Moment hierarchy for the transverse-field Ising ferromagnet on a 4/9-depleted body-centred cubic lattice, J = (−1, −1, −1), h = 2.5

Spins 1/2 with Pauli matrices X, Y, Z sit on an infinite body-centred cubic lattice with 4/9 of its sites removed. Its 3D cell has five sites (A1, A2, B1, B2, C), and B1(1,0,0) is B1 shifted by (1,0,0) cells. Each cell's nine bonds form three symmetry classes:
class 1, J₁ = −1: A1–B1, A1–B1(1,0,0), A1–B1(0,−1,0), A2–B2, A2–B2(−1,0,0), A2–B2(0,1,0) (making sheets)
class 2, J₂ = −1: A1–C(0,0,−1), A2–C (making three-site paths)
class 3, J₃ = −1: A1–A2 (making dimers)
H = Σ J ZᵢZⱼ − h Σ Xᵢ counts each bond once, with h = 2.5. Bound the ground-state energy per site, e.

Bounds and proved ranges are rounded outwards (lower ends down, upper ends up). Gaps and percentages come from the printed numbers.

Let z₁, z₂, z₃ be the means of ⟨ZZ⟩ over each class and x(A), x(B), x(C) those of ⟨X⟩ over each letter's sites. Then e = −1.2 z₁ − 0.4 z₂ − 0.2 z₃ − x(A) − x(B) − 0.5 x(C). Squares give a first bound. Products are symmetrized, so that anticommuting strings cancel, and a string outside H is bounded by ±1.
Call A1 site 0 and B1, B1(1,0,0), B1(0,−1,0), C(0,0,−1), A2 sites 1 to 5, with T₁ = Z₀Z₁+Z₀Z₂+Z₀Z₃, T₂ = Z₀Z₄, T₃ = Z₀Z₅ and T₄ = X₀. For V = −1.2 + 0.2 T₁ + 0.2 T₃ + T₄,
  0 ≤ V² = 1.44 − 0.48 T₁ − 0.48 T₃ − 2.4 T₄ + 0.04 T₁² + 0.08 T₁T₃ + 0.4 T₁T₄ + 0.04 T₃² + 0.4 T₃T₄ + T₄².
On average T₁ = 3z₁, T₃ = z₃, T₄ = x(A), T₁² ≤ 9, T₁T₃ ≤ 3, T₁T₄ = 0, T₃² = 1, T₃T₄ = 0 and T₄² = 1, so −1.44 z₁ − 0.48 z₃ − 2.4 x(A) ≥ −3.08.
Call B1 site 0 and A1, A1(−1,0,0), A1(0,1,0) sites 1 to 3, with T₁ = Z₀Z₁+Z₀Z₂+Z₀Z₃ and T₂ = X₀. For V = −1.2 + 0.2 T₁ + T₂,
  0 ≤ V² = 1.44 − 0.48 T₁ − 2.4 T₂ + 0.04 T₁² + 0.4 T₁T₂ + T₂².
On average T₁ = 3z₁, T₂ = x(B), T₁² ≤ 9, T₁T₂ = 0 and T₂² = 1, so −1.44 z₁ − 2.4 x(B) ≥ −2.8.
Call C site 0 and A2, A1(0,0,1) sites 1 to 2, with T₁ = Z₀Z₁+Z₀Z₂ and T₂ = X₀. For V = −1.2 + 0.4 T₁ + T₂,
  0 ≤ V² = 1.44 − 0.96 T₁ − 2.4 T₂ + 0.16 T₁² + 0.8 T₁T₂ + T₂².
On average T₁ = 2z₂, T₂ = x(C), T₁² ≤ 4, T₁T₂ = 0 and T₂² = 1, so −1.92 z₂ − 2.4 x(C) ≥ −3.08.
Multiplying by 5/12, 5/12 and 5/24 and adding gives e ≥ −3.0917.

Any state bounds e from above. These repeat a unit along the given cell vectors, perhaps with commuting or disjoint gates on top, so that interval arithmetic can evaluate them on the infinite lattice.
optimized unit | repeated by | e ≤
five unentangled spins | (1,0,0) (0,1,0) (0,0,1) | −2.7080
five spins with 9 commuting gates exp(−iθSᶻSᶻ), one a bond, in local axes | (1,0,0) (0,1,0) (0,0,1) | −2.7382
one 15-site cluster | (1,2,1) (1,0,0) (0,1,−1) | −2.7271
one 15-site cluster joined by three 4-site and one 3-site gate | (1,2,0) (1,1,−1) (1,−1,0) | −2.7398

The matrix ⟨P†Q⟩ over any list of operators is positive semidefinite in every state. A ground state averaged over symmetries keeps its energy, so entries can be equated under translations and 12 point operations, and many vanish or coincide by spin symmetries and time reversal. Optimizing over the remaining entries, or moments, is a semidefinite program, whose dual certificate is verified in interval arithmetic. Lists are centred on A1, B1 and C, with 1 included, and reach is the sum of an operator's sites' distances from the centre, in bonds. For example, with A1, B1, C(0,0,−1), A2 as sites 0 to 3, the matrix's real part includes
P \ Q | Z₀ | Z₁ | Z₂ | Z₃ | iY₀
Z₀ | 1 | z₁ | z₂ | z₃ | x(A)
Z₁ | z₁ | 1 | ⟨Z₁Z₂⟩ | ⟨Z₁Z₃⟩ | 0
Z₂ | z₂ | ⟨Z₁Z₂⟩ | 1 | ⟨Z₂Z₃⟩ | 0
Z₃ | z₃ | ⟨Z₁Z₃⟩ | ⟨Z₂Z₃⟩ | 1 | 0
iY₀ | x(A) | 0 | 0 | 0 | 1

rung | operators added (how many at each centre) | moments | e ≥ | relative gap to −2.7398 | seconds
1 | X, Y, Z to reach 1 (18+12+9); H's own bond strings to reach 1 (5+3+2) | 39 | −2.8615 | 4.4% | <0.1
2 | X, Y, Z to reach 2 (51+48+33) | 137 | −2.7936 | 2.0% | 0.1
3 | other Pauli strings on bonds to reach 1 (40+24+16) | 266 | −2.7712 | 1.1% | 0.2
4 | products of spins two steps apart to reach 2 (189+135+81) | 1158 | −2.7627 | 0.84% | 2
5 | three-spin products to reach 2 (270+81+27) | 1245 | −2.7612 | 0.78% | 3
6 | H's own bond strings to reach 5 (51+42+30) | 2717 | −2.7601 | 0.74% | 14
Three-spin products live on connected triples.

Starting from rung 5's −2.7612, each group of operators is either dropped or extended by one shell:
operators | e ≥ if dropped | next reach (how many) | moments | e ≥ if extended
X, Y, Z | −2.7613 | not run | – | –
H's own bond strings | −2.7612 | 3 (16+15+10) | 1575 | −2.7604
other Pauli strings on bonds | −2.7614 | not run | – | –
products of spins two steps apart | −2.7639 | not run | – | –
three-spin products | −2.7627 | not run | – | –
Dropping products of spins two steps apart costs most, 0.0027 or 13% of that rung's gap. Adding other Pauli strings on bonds gained 0.0224 at first, but only 0.0002 of that is lost by dropping them now.

Rung 6 raises the −3.0917 worked out above to −2.7601, with a separate certificate that isn't printed. So −2.7601 ≤ e ≤ −2.7398, which is 0.0318 to 0.0521 below the unentangled state's −2.7080. Quantum Monte Carlo on 1280 sites at temperature 1/10 gives an uncertified −2.7424 ± 0.0007, 87% of the way from the lower bound to the upper. Minimizing and maximizing a mean under rung 5 and e ≤ −2.7398 bounds it too.
symmetry-averaged mean | rung 6, uncertified | best trial state | proved range
z₁ | 0.473 | 0.505 | 0.298 to 0.635
z₂ | 0.395 | 0.415 | 0.190 to 0.588
z₃ | 0.520 | 0.569 | not run
x(A) | 0.702 | 0.658 | not run
x(B) | 0.790 | 0.763 | not run
x(C) | 0.877 | 0.864 | 0.716 to 0.972
ZZ on A1–B2 (2 steps) | 0.418 | not run | 0.185 to 0.614
ZZ on A1–A1(1,0,0) (2 steps) | 0.485 | not run | 0.230 to 0.705
ZZ on A1–A2(1,0,0) (3 steps) | 0.489 | not run | 0.197 to 0.711
ZZ on A1–B2(0,0,−1) (3 steps) | 0.430 | not run | not run
ZZ on A1–B2(1,1,0) (4 steps) | 0.452 | not run | not run

At other values of h, rung 5 and a state with commuting gates, its repeating unit and angles chosen afresh for each row, give these bounds, beside some of the rung's uncertified means:
h | e ≥ | e ≤ | relative gap | x(A) | x(B) | x(C) | ZZ on A1–B2
1 | −1.9552 | −1.9548 | 0.020% | 0.21 | 0.33 | 0.46 | 0.92
1.5 | −2.1468 | −2.1444 | 0.11% | 0.35 | 0.48 | 0.63 | 0.82
2 | −2.4147 | −2.4056 | 0.38% | 0.51 | 0.64 | 0.77 | 0.65
3 | −3.1805 | −3.1463 | 1.1% | 0.86 | 0.90 | 0.94 | 0.19
3.5 | −3.6422 | −3.6227 | 0.54% | 0.92 | 0.95 | 0.97 | 0.09
4.5 | −4.6045 | −4.5971 | 0.16% | 0.96 | 0.98 | 0.99 | 0.04